Hydrogen in a spherical cavity with a screening cloud: local-energy bounds

In atomic units, H = −½∇² − 1/r + 0.3 − 0.004r² acts in the 3D continuum region r < 5, with ψ = 0 at r = 5. The terms after the first two are the potential of a uniform cloud of charge −1 that fills the ball. Bound E, the lowest level with ℓ = 0, from both sides. Levels are counted within that sector.

Bounds, including intermediate ones, are rounded outwards (lower ones down, upper ones up). Gaps and shortfalls come from the printed numbers.

The terms 0.3 − 0.004r² are at least 0.2. Removing the wall at r = 5 lowers every level, to the Coulomb level n = 1, so E ≥ −1²/(2·1²) + 0.2 = −0.3000. The tangent 1/r ≤ (1/8)/r² + 2 turns the empty cavity's Bessel order 1/2 into 0. That function's first positive zero exceeds 2.404, so E ≥ 2.404²/50 − 2 + 0.2 ≥ −1.685.

Put r = 5x and write the radial function as f(x). On 0 < x < 1,
  Hf = [−x f″ − 2f′ − (10 − 15x + 5x³)f]/(50x).
The boundary condition is f(1) = 0. If f > 0 inside, E lies between the extremes of the local energy e = Hf/f (Barta). For e to stay finite, f needs f′(0) = −5f(0) (the cusp) and f″(1) = −2f′(1).

For f = a₀ + a₁x + a₂x² + a₃x³ that means 5a₀ + a₁ = 0, a₀ + a₁ + a₂ + a₃ = 0 and a₁ + 3a₂ + 6a₃ = 0, so f = 3 − 15x + 19x² − 7x³ = (1 − x)(3 − 12x + 7x²). It has a zero between 0 and 1/2, since f(1/2) = −5/8, and gives no bound.

Degree 7 allows:
  f = (1 − x)(17 − 68x + 140x² − 177x³ + 139x⁴ − 62x⁵ + 12x⁶) = 17 − 85x + 208x² − 317x³ + 316x⁴ − 201x⁵ + 74x⁶ − 12x⁷,
  f′ = −85 + 416x − 951x² + 1264x³ − 1005x⁴ + 444x⁵ − 84x⁶,
  f″ = 416 − 1902x + 3792x² − 4020x³ + 2220x⁴ − 504x⁵,
  50x·Hf = −143x + 449x² − 115x³ − 1460x⁴ + 2602x⁵ − 1498x⁶ − 350x⁷ + 825x⁸ − 370x⁹ + 60x¹⁰,
  e = (−143 + 306x + 191x² − 1269x³ + 1333x⁴ − 165x⁵ − 515x⁶ + 310x⁷ − 60x⁸)/(850 − 3400x + 7000x² − 8850x³ + 6950x⁴ − 3100x⁵ + 600x⁶).
Expand both polynomials in x^j(1 − x)^(8 − j):
j | numerator | denominator | ratio
0 | −143 | 850 | −0.1682
1 | −838 | 3400 | −0.2465
2 | −1671 | 7000 | −0.2387
3 | −1705 | 9350 | −0.1824
4 | −1447 | 8200 | −0.1765
5 | −1001 | 4800 | −0.2085
6 | −415 | 1900 | −0.2184
7 | −84 | 450 | −0.1867
8 | −12 | 50 | −0.2400
The denominators are positive, so f has no other zero and e is a weighted mean of the ratios. Rows 1 and 0 prove −0.2465 ≤ E ≤ −0.1682.

Degree 9 does better:
  f = (1 − x)(68 − 272x + 581x² − 837x³ + 882x⁴ − 682x⁵ + 368x⁶ − 123x⁷ + 19x⁸) = 68 − 340x + 853x² − 1418x³ + 1719x⁴ − 1564x⁵ + 1050x⁶ − 491x⁷ + 142x⁸ − 19x⁹,
  f′ = −340 + 1706x − 4254x² + 6876x³ − 7820x⁴ + 6300x⁵ − 3437x⁶ + 1136x⁷ − 171x⁸,
  f″ = 1706 − 8508x + 20628x² − 31280x³ + 31500x⁴ − 20622x⁵ + 7952x⁶ − 1368x⁷,
  50x·Hf = −698x + 3386x² − 7745x³ + 10160x⁴ − 6940x⁵ + 626x⁶ + 1841x⁷ + 745x⁸ − 2930x⁹ + 2170x¹⁰ − 710x¹¹ + 95x¹²,
  e = (−698 + 2688x − 5057x² + 5103x³ − 1837x⁴ − 1211x⁵ + 630x⁶ + 1375x⁷ − 1555x⁸ + 615x⁹ − 95x¹⁰)/(3400 − 13600x + 29050x² − 41850x³ + 44100x⁴ − 34100x⁵ + 18400x⁶ − 6150x⁷ + 950x⁸).
Expand both polynomials in x^j(1 − x)^(10 − j):
j | numerator | denominator | ratio
0 | −698 | 3400 | −0.20529
1 | −4292 | 20400 | −0.21039
2 | −12275 | 59650 | −0.20578
3 | −22345 | 108950 | −0.20509
4 | −28500 | 136150 | −0.20933
5 | −25470 | 121650 | −0.20937
6 | −16257 | 78550 | −0.20696
7 | −7510 | 36100 | −0.20803
8 | −2390 | 11350 | −0.21057
9 | −450 | 2200 | −0.20455
10 | −42 | 200 | −0.21000
Rows 8 and 9, rounded outwards, prove −0.21058 ≤ E ≤ −0.20454. Subdivision sharpens that to −0.21000 ≤ E ≤ −0.20529, with e least at x = 1.

The next level in the sector is Δ ≈ 0.613 higher. Polynomials fitted to flatten e about a numerical solution's energy, checked exactly, give:
degree | lower | upper | gap/Δ | seconds
5 | −0.38 | 0.02 | 0.65 | 0.007
7 | −0.216 | −0.196 | 0.033 | 0.01
9 | −0.20761 | −0.20713 | 7.8e-4 | 0.02
11 | −0.2073748 | −0.2073699 | 8.0e-6 | 0.02
14 | −0.2073723598 | −0.2073723567 | 5.1e-9 | 0.03

At E ≈ −0.2074 the eigenfunction's series begins 1 − 5x + 12.6x² − 21.0x³ + 26.2x⁴ − 25.7x⁵, and f/68 begins 1 − 5x + 12.5x² − 20.9x³ + 25.3x⁴ − 23x⁵. The printed f of degree 9 has ⟨r⟩ ≈ 1.468, against 1.468 for the eigenfunction (both uncertified). Its bounds are 0.0077 Δ apart, while its mean energy is only 1.9e-7 Δ above E (from unrounded values). The comparison bounds fall short of the best upper bound by 0.15 Δ (free atom) and 2.4 Δ (inverse-square tangent).

Local-energy bounds on the lowest level at four values of ℓ:
ℓ | lower | upper
0 | −0.20738 | −0.20737
1 | 0.27623 | 0.27624
2 | 0.58813 | 0.58814
3 | 0.92242 | 0.92243
So E lies below every level of ℓ = 1, 2 and 3.